# Turning a rounded numerical certificate into a proof: 2 electrons in 3 orbitals of ScCl₂⁺ with its Sc–Cl3 bond stretched to 2.65 Å

ScCl₂⁺, bent to 120°, with its Sc–Cl3 bond stretched from 2.22 to 2.65 Å. Bond lengths in Å: Sc–Cl2 2.22. We keep 2 electrons in 3 localized RHF/def2-SVP orbitals, and freeze the other 52. Filled in the mean field: 1 = σ(Sc–Cl3). Empty: 2 = σ*(Sc–Cl2), 3 = sd(Sc).

H = Σ h_pq E_pq + ½ Σ (pq|rs) (E_pq E_rs − δ_qr E_ps), where E_pq = a†_p↑ a_q↑ + a†_p↓ a_q↓. It is defined by these rounded integrals, in units of 10 millihartree, with h_pq = h_qp and (pq|rs) = (qp|rs) = (rs|pq). Any others are zero.
h11 = −128, h22 = −61, h33 = −70, h12 = 5, h13 = 2, h23 = 4
(11|11) = 53, (11|22) = 26, (11|33) = 23, (22|22) = 33, (22|33) = 32, (33|33) = 36
(12|12) = 2, (23|23) = 5
(11|12) = −5, (11|13) = −2, (11|23) = −2, (22|12) = 2, (22|13) = −1, (22|23) = −7, (33|12) = 2, (33|13) = −1, (33|23) = −7
(12|23) = −1, (13|23) = 1

Proved bounds are rounded outwards, and the gaps between them come from the printed numbers. Means, estimates and other approximate numbers below are rounded one at a time, so a list of them can miss its exact total in the last digit, and one that shows as zero may just be small.

Let E be the lowest energy of 2 electrons with total spin 0. A numerical solver can find a sum of squares that nearly equals H − L, but its output is inexact, so it proves nothing as it stands. The aim is to repair it while giving up as little of L as possible. We keep very few digits here, so that the cost of each step shows.

## A trial state

H is small enough to diagonalize numerically, so we use the ground state and its energy to choose a short trial state, allowing up to nine configurations and 30 determinants in all. For an upper bound, mix these configurations, where |200⟩ means a†_1↑ a†_1↓ acting on the vacuum, and so on:
φ1 = |200⟩
φ2 = |020⟩
The determinant |200⟩ has the energy −2·128 + 53 = −203. By the Slater–Condon rules, the lower triangle of ⟨φi|H + 203|φj⟩ is
φ1: 0
φ2: 2, 114
Take ψ = 50 φ1 − φ2. Then ⟨ψ|H + 203|ψ⟩ = −86 and ⟨ψ|ψ⟩ = 2501, so E ≤ −203 − 86/2501 ≤ −203.03.

## The solver's answer

Let e_pqrs = E_pq E_rs − δ_qr E_ps, n_p = E_pp and T_pq = E_pq + E_qp, with numbers in place of subscripts, as in e1123, let N count the electrons, and let S² be the square of their total spin. P_pp = a_p↓ a_p↑ and P_pq = a_q↓ a_p↑ + a_p↓ a_q↑ remove singlet pairs. R_pq = (√2 a_q↑ a_p↑, a_q↓ a_p↑ + a_q↑ a_p↓, √2 a_q↓ a_p↓) removes a triplet pair. S_pq = ½ a_p† σ a_q, with σ the Pauli matrices, is a spin vector. Products of vectors are summed over their components. We give the solver a small penalty, refined over three runs, that favours using fewer operators. Here we let the solver use only one-electron operators and the P and R. The solver says that H − L ≈ Σ G_XY X†Y + Z, with L = −203.04, where
Z = (N − 2)(−101.5 + 26.7 n1 + 24.9 n2 − 3.5 n3 − 4.9 T12 − 2 T13 − 2.4 T23) + 0.2 S²
vanishes on the states in question. G should be positive semidefinite, which would make the first part a sum of squares. It has these blocks, shown by their lower triangles.

Block 1:
P22: 0.1
P33: 0.2, 0.5
P12: 0.1, 0.4, 0.2
P13: 0, 0.1, 0, 0
P23: −0.1, −0.2, −0.1, 0, 0.1

Block 2:
R12: 0
R13: 0, 0
R23: −0.3, −0.3, 2

Block 3:
E12: 14.4
E13: −0.2, 0.3
E21: 0.3, 0, 0
n2: 1.5, 0.2, 0, 0.9
E23: −2.8, 0.8, 0, −1.1, 4.7
E32: −1, 0.7, 0, −0.1, 2.4, 1.6
n3: 7.1, 0.9, 0.1, 4.4, −4.7, 0, 21.5

Block 4:
S11: 0
S12: 0.1, 52.2
S13: 0, −0.5, 0
S21: 0, −1, 0, 0
S22: −0.6, −7, −0.3, 0.1, 12.3
S23: −0.2, −2.4, −0.1, 0, 4.4, 1.6
S32: 0, −1.3, 0, 0, 0, 0, 0
S33: 0.1, 0.2, 0, 0, −1.2, −0.4, 0, 0.1

## What is wrong with it

First, the identity isn't exact. To find the error ε = H − L − Z − Σ G X†Y, put everything in normal order, using
P_pr†P_qs = e_pqrs + e_psrq, halved for each P with two equal indices
R_pr†R_qs = e_pqrs − e_psrq
E_qp†E_rs = e_pqrs + δ_qr E_ps
S_qp†S_rs = ¾ δ_qr E_ps − ¼ e_pqrs − ½ e_psrq
An operator and its adjoint have the same mean in a real state, so we count them together. For example, here are a few coefficients in H, less those in Z and in each block that has them:
e1122: 26 − 51.5 − 0.2 + 25.8 = 0.1
e1221: 2 + 0.2 − 0.2 − 14.4 + 12.45 = 0.05
e1223: −2 + 0.2 + 0.6 + 2 − 0.95 = −0.15
e1322: −2 + 4 + 0.2 − 0.6 − 0.4 − 1.45 = −0.25
e2222: 16.5 − 24.75 − 0.05 − 0.9 + 9.225 = 0.025
Altogether,
ε = 0.04 + 0.05 E11 − 0.1 E12 − 0.025 E22 − 0.05 E23 + 0.075 E33 − 0.05 e1111 − 0.05 e1112 + 0.1 e1122 + 0.2 e1123 − 0.05 e1133 − 0.1 e1212 + 0.05 e1221 + 0.25 e1222 − 0.15 e1223 − 0.05 e1231 − 0.25 e1322 − 0.2 e1323 − 0.05 e1332 + 0.025 e2222 − 0.025 e3333

Second, an optimal G has eigenvalues at zero, and rounding pushes some of them below it. The blocks' lowest eigenvalues, rounded down and checked exactly, are −0.123, −0.087, −0.079 and −0.079.

## The crudest repair

The mean of each E is at most 2 in size, and that of each e at most 4. Adding up the sizes of the coefficients gives ε ≥ 0.04 − 2·0.3 − 4·1.6 = −6.96. A block whose lowest eigenvalue is −η is at least −η Σ X†X, and each X†X is at most its largest eigenvalue:
block 1: Σ X†X ≤ 1 + 1 + 2 + 2 + 2 = 8
block 2: Σ X†X ≤ 6 + 6 + 6 = 18
block 3: Σ X†X ≤ 2 + 2 + 2 + 4 + 2 + 2 + 4 = 18
block 4: Σ X†X ≤ 0.75 + 1.5 + 1.5 + 1.5 + 0.75 + 1.5 + 1.5 + 0.75 = 9.75
So E ≥ −203.04 − 6.96 − 8·0.123 − 18·0.087 − 18·0.079 − 9.75·0.079 = −214.74225.

## Using the number of pairs

That allows every term of ε to be as bad as the limits of 2 and 4 permit, all at once, although its mean in ψ is only about 0.04. A better way is to treat ε like a Hamiltonian. For a fixed number of particles it is a constant plus a sum over pairs, with its one-particle part shared among each particle's partners. So it is at least that constant, plus the number of singlet pairs times the lowest singlet eigenvalue of that two-particle matrix, and the same for triplets. Here the electrons form 1 singlet and 0 triplet pairs, and the 4 holes 3 and 3. With the eigenvalues rounded down,
by electrons, ε ≥ 0.04 − 0.178 = −0.138
by holes, ε ≥ 0.24 − 3·0.257 − 3·0.077 = −0.762

The same method applies to the sum of the terms −η Σ X†X, whose mean in ψ is about −0.28. By electrons, it is at least −1.115. By holes, it is at least −3.182 + 3·0.122 + 3·0.379 = −1.679. So E ≥ −203.04 − 0.138 − 1.115 = −204.293.

## Letting the pair blocks absorb the errors

An error only matters in the directions where G is nearly zero. Elsewhere G can absorb it for nothing. The blocks of P and R are themselves a two-particle matrix for electrons, and those of their adjoints are one for holes. So add ε, and the terms −η Σ X†X of all the other blocks, to one of these before taking its lowest eigenvalues.
With blocks 1 and 2, by electrons, the sum is at least 0.04 − 0.905 = −0.865.
So E ≥ −203.04 − 0.865 = −203.905.

## Raising only the cheap diagonal entries

Adding η to every diagonal entry of a block costs η times the mean of Σ X†X. It may be cheaper to raise only the entries that its negative directions need, and among those to prefer an X†X with a small mean in ψ.
In block 3 the means are about 0.00, 0.00, 2.00, 0.00, 0.00, 0.00 and 0.00. Adding 0.09 for E13, 0.02 for E21, 0.15 for n2 and 0.07 for E32 makes it positive.
In block 4 the means are about 0.00, 0.00, 0.00, 1.50, 0.00, 0.00, 0.00 and 0.00. Adding 0.06 for S11, 0.08 for S13, 0.05 for S21, 0.07 for S23, 0.14 for S32 and 0.09 for S33 makes it positive.
With these in place of the terms in η, the sum by electrons is at least 0.04 − 0.937 = −0.897. So E ≥ −203.04 − 0.897 = −203.937.

## Writing out the squares instead

Another way to make a block positive is to write it as explicit squares. Complete the square on its largest diagonal entry, round the coefficients, and repeat until only rounding errors are left. Squares are positive however they are rounded, and what is left of the block joins ε.
block 3: 21.5|n3 + 0.33 E12 + 0.04 E13 + 0.2 n2 − 0.22 E23|² + 12.1|E12 − 0.04 E13 + 0.02 E21 + 0.01 n2 − 0.1 E23 − 0.08 E32|² + 3.54|E23 + 0.27 E13 + 0.01 E21 − 0.04 n2 + 0.65 E32|²
block 4: 52.2|S12 − 0.01 S13 − 0.02 S21 − 0.13 S22 − 0.05 S23 − 0.02 S32|² + 11.4|S22 − 0.05 S11 − 0.03 S13 + 0.36 S23 − 0.01 S32 − 0.11 S33|²
With no terms in η, the sum by electrons is then at least 0.04 − 0.37 = −0.33. So E ≥ −203.04 − 0.33 = −203.37.

## What each repair costs

| repair | loss from L, in millihartree |
| --- | --- |
| adding up the sizes | 117 |
| counting pairs | 12.5 |
| absorbing the errors | 8.65 |
| raising only the cheap entries | 8.97 |
| writing out the squares | 3.30 |

## Result

So −203.37 ≤ E ≤ −203.03 is proved for this Hamiltonian. The window is 0.34 wide (about 3.4 millihartree). Diagonalizing in floating point gives E ≈ −203.04, which isn't part of the proof.

# The same method for 2 electrons in 3 orbitals of ScCl₂⁺ with its Sc–Cl3 bond stretched to 5.80 Å

ScCl₂⁺, bent to 120°, with its Sc–Cl3 bond stretched from 2.22 to 5.80 Å. We keep 2 electrons in 3 localized RHF/def2-SVP orbitals, and freeze the other 52. Filled in the mean field: 1 = σ(Sc–Cl3). Empty: 2 = σ*(Sc–Cl3), 3 = d(Sc).

H = Σ h_pq E_pq + ½ Σ (pq|rs) (E_pq E_rs − δ_qr E_ps), where E_pq = a†_p↑ a_q↑ + a†_p↓ a_q↓. It is defined by these rounded integrals, in units of 10 millihartree, with h_pq = h_qp and (pq|rs) = (qp|rs) = (rs|pq). Any others are zero.
h11 = −69, h22 = −66, h33 = −61, h12 = 8
(11|11) = 27, (11|22) = 25, (11|33) = 21, (22|22) = 24, (22|33) = 24, (33|33) = 55
(12|12) = 15, (13|13) = 1, (23|23) = 1
(11|12) = −8, (22|12) = −4, (33|12) = 13
(13|23) = 1

Let E be the lowest energy of 2 electrons with total spin 1.

## A trial state

H is small enough to diagonalize numerically, so we use the ground state and its energy to choose a short trial state, allowing up to nine configurations and 30 determinants in all. For an upper bound, mix these configurations, where |↑0↑⟩ means a†_1↑ a†_3↑ acting on the vacuum, and so on:
φ1 = |↑0↑⟩
φ2 = |0↑↑⟩
The determinant |↑0↑⟩ has the energy −69 − 61 + 21 − 1 = −110. By the Slater–Condon rules, the lower triangle of ⟨φi|H + 110|φj⟩ is
φ1: 0
φ2: 20, 6
Take ψ = 20 φ1 − 17 φ2. Then ⟨ψ|H + 110|ψ⟩ = −11866 and ⟨ψ|ψ⟩ = 689, so E ≤ −110 − 11866/689 ≤ −127.22.

## The solver's answer

Here we let the solver use only one-electron operators and the P and R. The solver says that H − L ≈ Σ G_XY X†Y + Z, with L = −127.22, where
Z = (N − 2)(−66.9 + 15.1 n1 + 13.4 n2 + 8.7 n3 − 5.7 T12) + 3.3(S² − 2)
vanishes on the states in question. G should be positive semidefinite, which would make the first part a sum of squares. It has these blocks, shown by their lower triangles.

Block 1:
P11: 0
P22: 0, 0
P33: 0.8, 1.1, 24.9
P12: 0, 0, 1.1, 0

Block 2:
P13: 1.4
P23: 1.6, 1.7

Block 3:
n1: 0.9
E12: −0.4, 9.6
E21: −1.9, 7.5, 8.6
n2: −0.9, 0, 1.7, 1
n3: −1.3, 8.7, 8.4, 0.9, 8.8

Block 4:
E13: 1.9
E23: −1.6, 1.4
E31: 0.1, −0.1, 1
E32: 0, 0, 1.1, 1.2

## What is wrong with it

First, the identity isn't exact.
For example, here are a few coefficients in H, less those in Z and in each block that has them:
e1111: 13.5 − 12.625 − 0.9 = −0.025
e1122: 25 − 26.85 + 1.8 = −0.05
e1133: 21 − 22.15 − 1.4 + 2.6 = 0.05
e2233: 24 − 20.45 − 1.7 − 1.8 = 0.05
e3333: 27.5 − 6.225 − 12.45 − 8.8 = 0.025
Altogether,
ε = 0.02 + 0.025 E11 − 0.2 E12 + 0.025 E22 + 0.025 E33 − 0.025 e1111 − 0.05 e1122 + 0.05 e1133 + 0.1 e1221 − 0.2 e1332 + 0.075 e2222 + 0.05 e2233 − 0.1 e2323 + 0.025 e3333

Second, an optimal G has eigenvalues at zero, and rounding pushes some of them below it. The blocks' lowest eigenvalues, rounded down and checked exactly, are −0.123, −0.058, −0.082 and −0.01.

## The crudest repair

Adding up the sizes of the coefficients gives ε ≥ 0.02 − 2·0.275 − 4·0.675 = −3.23. A block whose lowest eigenvalue is −η is at least −η Σ X†X, and each X†X is at most its largest eigenvalue:
block 1: Σ X†X ≤ 1 + 1 + 1 + 2 = 5
block 2: Σ X†X ≤ 2 + 2 = 4
block 3: Σ X†X ≤ 4 + 2 + 2 + 4 + 4 = 16
block 4: Σ X†X ≤ 2 + 2 + 2 + 2 = 8
So E ≥ −127.22 − 3.23 − 5·0.123 − 4·0.058 − 16·0.082 − 8·0.01 = −132.689.

## Using the number of pairs

That allows every term of ε to be as bad as the limits of 2 and 4 permit, all at once, although its mean in ψ is only about 0.12. A better way is to treat ε like a Hamiltonian. Here the electrons form 0 singlet and 1 triplet pairs, and the 4 holes 2 and 4. With the eigenvalues rounded down,
by electrons, ε ≥ 0.02 − 0.1 = −0.08
by holes, ε ≥ 0.32 − 2·0.171 − 4·0.139 = −0.578

The same method applies to the sum of the terms −η Σ X†X, whose mean in ψ is about −0.26. By electrons, it is at least −0.256. By holes, it is at least −1.831 − 2·0.105 + 4·0.327 = −0.733. So E ≥ −127.22 − 0.08 − 0.256 = −127.556.

## Letting the pair blocks absorb the errors

The blocks of P and R are themselves a two-particle matrix for electrons, and those of their adjoints are one for holes. So add ε, and the terms −η Σ X†X of all the other blocks, to one of these before taking its lowest eigenvalues.
With blocks 1 and 2, by electrons, the sum is at least 0.02 − 0.284 = −0.264.
So E ≥ −127.22 − 0.264 = −127.484.

## Raising only the cheap diagonal entries

In block 3 the means are about 0.58, 0.42, 0.58, 0.42 and 1.00. Adding 0.04 for n1, 0.12 for E21, 0.07 for n2 and 0.05 for n3 makes it positive.
In block 4 the means are about 0.42, 0.58, 0.00 and 0.00. Adding 0.02 for E31 makes it positive.
With these in place of the terms in η, the sum by electrons is at least 0.02 − 0.23 = −0.21. So E ≥ −127.22 − 0.21 = −127.43.

## Writing out the squares instead

block 3: 9.6|E12 − 0.04 n1 + 0.78 E21 + 0.91 n3|² + 2.76|E21 − 0.58 n1 + 0.62 n2 + 0.57 n3|²
block 4: 1.9|E13 − 0.84 E23 + 0.05 E31|² + 1.2|E32 + 0.92 E31|²
With no terms in η, the sum by electrons is then at least 0.02 − 0.172 = −0.152. So E ≥ −127.22 − 0.152 = −127.372.

## What each repair costs

| repair | loss from L, in millihartree |
| --- | --- |
| adding up the sizes | 54.7 |
| counting pairs | 3.36 |
| absorbing the errors | 2.64 |
| raising only the cheap entries | 2.10 |
| writing out the squares | 1.52 |

## Result

So, rounding outwards, −127.38 ≤ E ≤ −127.22 is proved for this Hamiltonian. The window is 0.16 wide (about 1.6 millihartree). Diagonalizing in floating point gives E ≈ −127.22, which isn't part of the proof.

# The same method for 5 electrons in 4 orbitals of Mn(NH₃)₂(CO)₂

Mn(NH₃)₂(CO)₂, tetrahedral at the metal. We keep 5 electrons in 4 localized ROHF/6-31G orbitals of the doublet, and freeze the other 68. Filled in the mean field: 1 = dyz(Mn), 2 = dxy(Mn). Half filled: 3 = dxz(Mn). Empty: 4 = sd(Mn). Only the repulsion integrals that round to at least 20 millihartree in size are kept, and the mean field of the others is included in h.

H = Σ h_pq E_pq + ½ Σ (pq|rs) (E_pq E_rs − δ_qr E_ps), where E_pq = a†_p↑ a_q↑ + a†_p↓ a_q↓. It is defined by these rounded integrals, in units of 10 millihartree, with h_pq = h_qp and (pq|rs) = (qp|rs) = (rs|pq). Any others are zero.
h11 = −325, h22 = −326, h33 = −316, h44 = −293
(11|11) = 78, (11|22) = 72, (11|33) = 70, (11|44) = 69, (22|22) = 78, (22|33) = 71, (22|44) = 67, (33|33) = 75, (33|44) = 66, (44|44) = 67
(12|12) = 3, (13|13) = 3, (14|14) = 2, (23|23) = 3, (24|24) = 2, (34|34) = 3

Let E be the lowest energy of 5 electrons with total spin 1/2.

## A trial state

H is small enough to diagonalize numerically, so we use the ground state and its energy to choose a short trial state, allowing up to nine configurations and 30 determinants in all. For an upper bound, mix these configurations, where |22↑0⟩ means a†_1↑ a†_1↓ a†_2↑ a†_2↓ a†_3↑ acting on the vacuum, and so on:
φ1 = |22↑0⟩
φ2 = |02↑2⟩
φ3 = |20↑2⟩
The determinant |22↑0⟩ has the energy −2·325 − 2·326 − 316 + 78 + 78 + 4·72 + 2·70 + 2·71 − 2·3 − 3 − 3 = −904. By the Slater–Condon rules, the lower triangle of ⟨φi|H + 904|φj⟩ is
φ1: 0
φ2: 2, 27
φ3: 2, 3, 35
Take ψ = 20 φ1 − φ2 − φ3. Then ⟨ψ|H + 904|ψ⟩ = −92 and ⟨ψ|ψ⟩ = 402, so E ≤ −904 − 92/402 ≤ −904.22.

## The solver's answer

The solver says that H − L ≈ Σ G_XY X†Y + Z, with L = −904.24, where
Z = (N − 5)(−176.7 + 35.1 n1 + 35.9 n2 + 33.5 n3 + 31.1 n4) − 3(S² − 0.75)
vanishes on the states in question. G should be positive semidefinite, which would make the first part a sum of squares. It has these blocks, shown by their lower triangles.

Block 1:
P11: 0.1
P22: 0.1, 0.1
P33: 0.2, 0.1, 0.3
P44: 1.6, 1.2, 2.7, 23.6

Block 2:
P11†: 3.1
P22†: 3.8, 5.3
P33†: 2.8, 2.9, 3
P44†: 0.4, 0.5, 0.3, 0.1

Block 3:
R14†: 1.1

Block 4:
n1: 0
n3: −0.1, 0.1
n4: 0, −0.1, 0

Block 5:
E12: 0.1
E21: −0.1, 0.2

Block 6:
E24: 2.1
E42: 0.1, 0

Block 7:
S11: 0
S22: 0, 2.5
S44: −0.1, 3.1, 15.7

Block 8:
S12: 0.2
S21: 0.4, 0.8

## What is wrong with it

First, the identity isn't exact. To find the error ε = H − L − Z − Σ G X†Y, put everything in normal order, using
P_pr†P_qs = e_pqrs + e_psrq, halved for each P with two equal indices
R_pr†R_qs = e_pqrs − e_psrq
E_qp†E_rs = e_pqrs + δ_qr E_ps
S_qp†S_rs = ¾ δ_qr E_ps − ¼ e_pqrs − ½ e_psrq
The adjoints of P and R give the same two-electron terms, along with one-electron terms and constants from their commutators. For example, here are a few coefficients in H, less those in Z and in each block that has them:
e1111: 39 − 37.35 − 0.05 − 1.55 = 0.05
e1144: 69 − 67.7 − 1.1 − 0.05 = 0.15
e1212: 3 − 0.1 − 3.8 + 0.2 + 0.6 = −0.1
e2222: 39 − 38.15 − 0.05 − 2.65 + 1.875 = 0.025
e4444: 33.5 − 33.35 − 11.8 − 0.05 + 11.775 = 0.075
Altogether,
ε = 0.39 − 0.05 E11 − 0.275 E22 − 0.15 E33 − 0.125 E44 + 0.05 e1111 + 0.1 e1133 + 0.15 e1144 − 0.1 e1212 − 0.05 e1221 + 0.025 e2222 + 0.1 e2233 + 0.05 e2244 + 0.1 e2424 + 0.1 e3344 + 0.075 e4444

Second, an optimal G has eigenvalues at zero, and rounding pushes some of them below it. The blocks' lowest eigenvalues, rounded down and checked exactly, are −0.045, −0.005, 1.1, −0.1, 0.038, −0.005, −0.001 and 0.

## The crudest repair

Adding up the sizes of the coefficients gives ε ≥ 0.39 − 2·0.6 − 4·0.9 = −4.41. A block whose lowest eigenvalue is −η is at least −η Σ X†X, and each X†X is at most its largest eigenvalue:
block 1: Σ X†X ≤ 1 + 1 + 1 + 1 = 4
block 2: Σ X†X ≤ 1 + 1 + 1 + 1 = 4
block 4: Σ X†X ≤ 4 + 4 + 4 = 12
block 6: Σ X†X ≤ 2 + 2 = 4
block 7: Σ X†X ≤ 0.75 + 0.75 + 0.75 = 2.25
So E ≥ −904.24 − 4.41 − 4·0.045 − 4·0.005 − 12·0.1 − 4·0.005 − 2.25·0.001 = −910.07225.

## Using the number of pairs

That allows every term of ε to be as bad as the limits of 2 and 4 permit, all at once, although its mean in ψ is only about 0.23. A better way is to treat ε like a Hamiltonian. Here the electrons form 4 singlet and 6 triplet pairs, and the 3 holes 1.5 and 1.5. With the eigenvalues rounded down,
by electrons, ε ≥ 0.39 − 4·0.168 − 6·0.05 = −0.582
by holes, ε ≥ 1.59 − 1.5·0.535 − 1.5·0.463 = 0.093

The same method applies to the sum of the terms −η Σ X†X, whose mean in ψ is about −0.61. By electrons, it is at least −0.02 − 4·0.299 − 6·0.05 = −1.516. By holes, it is at least −1.38 − 1.5·0.01 + 1.5·0.191 = −1.1085. So E ≥ −904.24 + 0.093 − 1.1085 = −905.2555.

## Letting the pair blocks absorb the errors

The blocks of P and R are themselves a two-particle matrix for electrons, and those of their adjoints are one for holes. So add ε, and the terms −η Σ X†X of all the other blocks, to one of these before taking its lowest eigenvalues.
With block 1, by electrons, the sum is at least 0.37 − 4·0.343 − 6·0.066 = −1.398.
With blocks 2 and 3, by holes, the sum is at least 0.21 − 1.5·0.346 − 1.5·0.126 = −0.498.
So E ≥ −904.24 − 0.498 = −904.738.
We try the remaining repairs only by holes.

## Raising only the cheap diagonal entries

In block 1 the means are about 1.00, 1.00, 0.00 and 0.00. Adding 0.03 for P11 and 0.15 for P33 makes it positive.
In block 4 the means are about 3.99, 1.00 and 0.02. Adding 0.06 for n1, 0.13 for n3 and 0.27 for n4 makes it positive.
In block 6 the means are about 0.00 and 1.99. Adding 0.01 for E42 makes it positive.
In block 7 the means are about 0.00, 0.00 and 0.00. Adding 0.01 for S11 makes it positive.
With these in place of the terms in η, the sum by holes is at least −0.43 − 1.5·0.312 − 1.5·0.212 = −1.216. So E ≥ −904.24 − 1.216 = −905.456.

## Writing out the squares instead

block 1: 23.6|P44 + 0.07 P11 + 0.05 P22 + 0.11 P33|²
block 4: 0
block 6: 2.1|E24 + 0.05 E42|²
block 7: 15.7|S44 − 0.01 S11 + 0.2 S22|² + 1.87|S22 + 0.02 S11|²
With no terms in η, the sum by holes is then at least 0.4298 − 1.5·0.217 − 1.5·0.198 = −0.1927. So E ≥ −904.24 − 0.1927 = −904.4327.

## What each repair costs

| repair | loss from L, in millihartree |
| --- | --- |
| adding up the sizes | 58.3 |
| counting pairs | 10.2 |
| absorbing the errors | 4.98 |
| raising only the cheap entries | 12.2 |
| writing out the squares | 1.93 |

## Result

So, rounding outwards, −904.44 ≤ E ≤ −904.22 is proved for this Hamiltonian. The window is 0.22 wide (about 2.2 millihartree). Diagonalizing in floating point gives E ≈ −904.24, which isn't part of the proof.

# The same method for 5 electrons in 4 orbitals of the methylperoxyl radical

The methylperoxyl radical (CH₃O₂, SMILES CO[O], with its heavy atoms numbered from the left). Bond lengths in Å: C–O2 1.41; O2–O3 1.30. We keep 5 electrons in 4 localized ROHF/cc-pVDZ orbitals of the doublet, and freeze the other 20. Filled in the mean field: 1 = s(O3), 2 = σ(C–O2). Half filled: 3 = π*(O2–O3). Empty: 4 = σ*(C–O2). Only the repulsion integrals that round to at least 20 millihartree in size are kept, and the mean field of the others is included in h.

H = Σ h_pq E_pq + ½ Σ (pq|rs) (E_pq E_rs − δ_qr E_ps), where E_pq = a†_p↑ a_q↑ + a†_p↓ a_q↓. It is defined by these rounded integrals, in units of 10 millihartree, with h_pq = h_qp and (pq|rs) = (qp|rs) = (rs|pq). Any others are zero.
h11 = −318, h22 = −285, h33 = −261, h44 = −155, h12 = −2, h14 = 4, h24 = 26
(11|11) = 85, (11|22) = 29, (11|33) = 72, (11|44) = 26, (22|22) = 86, (22|33) = 37, (22|44) = 69, (33|33) = 73, (33|44) = 32, (44|44) = 65
(13|13) = 13, (24|24) = 17
(11|14) = −2, (11|24) = −4, (22|24) = −12, (33|14) = −2, (33|24) = −6, (44|24) = −3

Let E be the lowest energy of 5 electrons with total spin 1/2.

## A trial state

H is small enough to diagonalize numerically, so we use the ground state and its energy to choose a short trial state, allowing up to nine configurations and 30 determinants in all. For an upper bound, mix these configurations, where |22↑0⟩ means a†_1↑ a†_1↓ a†_2↑ a†_2↓ a†_3↑ acting on the vacuum, and so on:
φ1 = |22↑0⟩
φ2 = |20↑2⟩
The determinant |22↑0⟩ has the energy −2·318 − 2·285 − 261 + 85 + 86 + 4·29 + 2·72 + 2·37 − 13 = −975. By the Slater–Condon rules, the lower triangle of ⟨φi|H + 975|φj⟩ is
φ1: 0
φ2: 17, 217
Take ψ = 50 φ1 − 4 φ2. Then ⟨ψ|H + 975|ψ⟩ = −3328 and ⟨ψ|ψ⟩ = 2516, so E ≤ −975 − 3328/2516 ≤ −976.32.

## The solver's answer

Here we let the solver use only the P and R and their adjoints. The solver says that H − L ≈ Σ G_XY X†Y + Z, with L = −976.42, where
Z = (N − 5)(−59.7 + 7 n1 − 6.6 n2 + 40.3 n3 − 11.6 n4 − 0.4 T12 − 2 T14 − 6 T24) + 6.5(S² − 0.75)
vanishes on the states in question. G should be positive semidefinite, which would make the first part a sum of squares. It has these blocks, shown by their lower triangles.

Block 1:
P22: 0.7
P44: 8.1, 97.1
P14: 0.2, 2, 0
P24: 0.2, 2.8, 0.1, 0.1

Block 2:
P34: 6.5

Block 3:
R14: 0
R24: −0.4, 24.2

Block 4:
P11†: 80.7
P22†: 0, 108.2
P33†: 13, 0, 2.1
P44†: 0, 8.9, 0, 0.7
P12†: 0.4, 0.4, 0, 0, 19.1
P14†: 0, −0.2, 0, 0, 1, 20.1
P24†: 0, −6.2, 0, 0.2, 1, 0.1, 56.8

Block 5:
P13†: 23.7
P23†: 0.2, 6.5

Block 6:
R12†: 12.7
R14†: 1, 13.6
R24†: −1, 0.6, 9.3

Block 7:
R13†: 4.2
R23†: 0.2, 0

## What is wrong with it

First, the identity isn't exact.
For example, here are a few coefficients in H, less those in Z and in each block that has them:
e1144: 26 + 7.85 − 20.1 − 13.6 = 0.15
e2222: 43 + 11.475 − 0.35 − 54.1 = 0.025
e2244: 69 + 21.45 − 0.1 − 24.2 − 56.8 − 9.3 = 0.05
e2442: 17 + 6.5 − 0.1 + 24.2 − 56.8 + 9.3 = 0.1
e4444: 32.5 + 16.475 − 48.55 − 0.35 = 0.075
Altogether,
ε = −0.105 − 0.075 E11 − 0.2 E12 + 0.025 E22 − 0.075 E33 − 0.275 E44 + 0.025 e1111 + 0.05 e1122 + 0.05 e1133 + 0.15 e1144 + 0.1 e1221 + 0.025 e2222 + 0.05 e2233 + 0.05 e2244 + 0.1 e2442 + 0.025 e3333 + 0.05 e3344 + 0.075 e4444

Second, an optimal G has eigenvalues at zero, and rounding pushes some of them below it. The blocks' lowest eigenvalues, rounded down and checked exactly, are −0.083, 6.5, −0.007, −0.041, 6.497, 8.872 and −0.01.

## The crudest repair

Adding up the sizes of the coefficients gives ε ≥ −0.105 − 2·0.65 − 4·0.75 = −4.405. A block whose lowest eigenvalue is −η is at least −η Σ X†X, and each X†X is at most its largest eigenvalue:
block 1: Σ X†X ≤ 1 + 1 + 2 + 2 = 6
block 3: Σ X†X ≤ 6 + 6 = 12
block 4: Σ X†X ≤ 1 + 1 + 1 + 1 + 2 + 2 + 2 = 10
block 7: Σ X†X ≤ 6 + 6 = 12
So E ≥ −976.42 − 4.405 − 6·0.083 − 12·0.007 − 10·0.041 − 12·0.01 = −981.937.

## Using the number of pairs

That allows every term of ε to be as bad as the limits of 2 and 4 permit, all at once, although its mean in ψ is only about 0.02. A better way is to treat ε like a Hamiltonian. Here the electrons form 4 singlet and 6 triplet pairs, and the 3 holes 1.5 and 1.5. With the eigenvalues rounded down,
by electrons, ε ≥ −0.105 − 4·0.038 − 6·0.117 = −0.959
by holes, ε ≥ 0.595 − 1.5·0.35 − 1.5·0.325 = −0.4175

The same method applies to the sum of the terms −η Σ X†X, whose mean in ψ is about −0.13. By electrons, it is at least −0.53 − 4·0.179 + 6·0.043 = −0.988. By holes, it is at least −0.582 − 1.5·0.051 + 1.5·0.032 = −0.6105. So E ≥ −976.42 − 0.4175 − 0.6105 = −977.448.

## Letting the pair blocks absorb the errors

The blocks of P and R are themselves a two-particle matrix for electrons, and those of their adjoints are one for holes. So add ε, and the terms −η Σ X†X of all the other blocks, to one of these before taking its lowest eigenvalues.
With blocks 1, 2 and 3, by electrons, the sum is at least −0.635 − 4·0.074 + 6·0.014 = −0.847.
With blocks 4, 5, 6 and 7, by holes, the sum is at least 0.013 − 1.5·0.22 − 1.5·0.106 = −0.476.
So E ≥ −976.42 − 0.476 = −976.896.
We try the remaining repairs only by holes.

## Raising only the cheap diagonal entries

In block 1 the means are about 0.99, 0.01, 0.01 and 0.00. Adding 0.01 for P22, 0.17 for P14 and 0.12 for P24 makes it positive.
In block 3 the means are about 0.04 and 0.00. Adding 0.01 for R14 makes it positive.
With these in place of the terms in η, the sum by holes is at least −0.055 − 1.5·0.218 − 1.5·0.135 = −0.5845. So E ≥ −976.42 − 0.5845 = −977.0045.

## Writing out the squares instead

block 1: 97.1|P44 + 0.08 P22 + 0.02 P14 + 0.03 P24|²
block 3: 24.2|R24 − 0.02 R14|²
With no terms in η, the sum by holes is then at least 0.56302 − 1.5·0.221 − 1.5·0.291 = −0.20498. So E ≥ −976.42 − 0.20498 = −976.62498.

## What each repair costs

| repair | loss from L, in millihartree |
| --- | --- |
| adding up the sizes | 55.2 |
| counting pairs | 10.3 |
| absorbing the errors | 4.76 |
| raising only the cheap entries | 5.85 |
| writing out the squares | 2.05 |

## Result

So, rounding outwards, −976.63 ≤ E ≤ −976.32 is proved for this Hamiltonian. The window is 0.31 wide (about 3.1 millihartree). Diagonalizing in floating point gives E ≈ −976.33, which isn't part of the proof.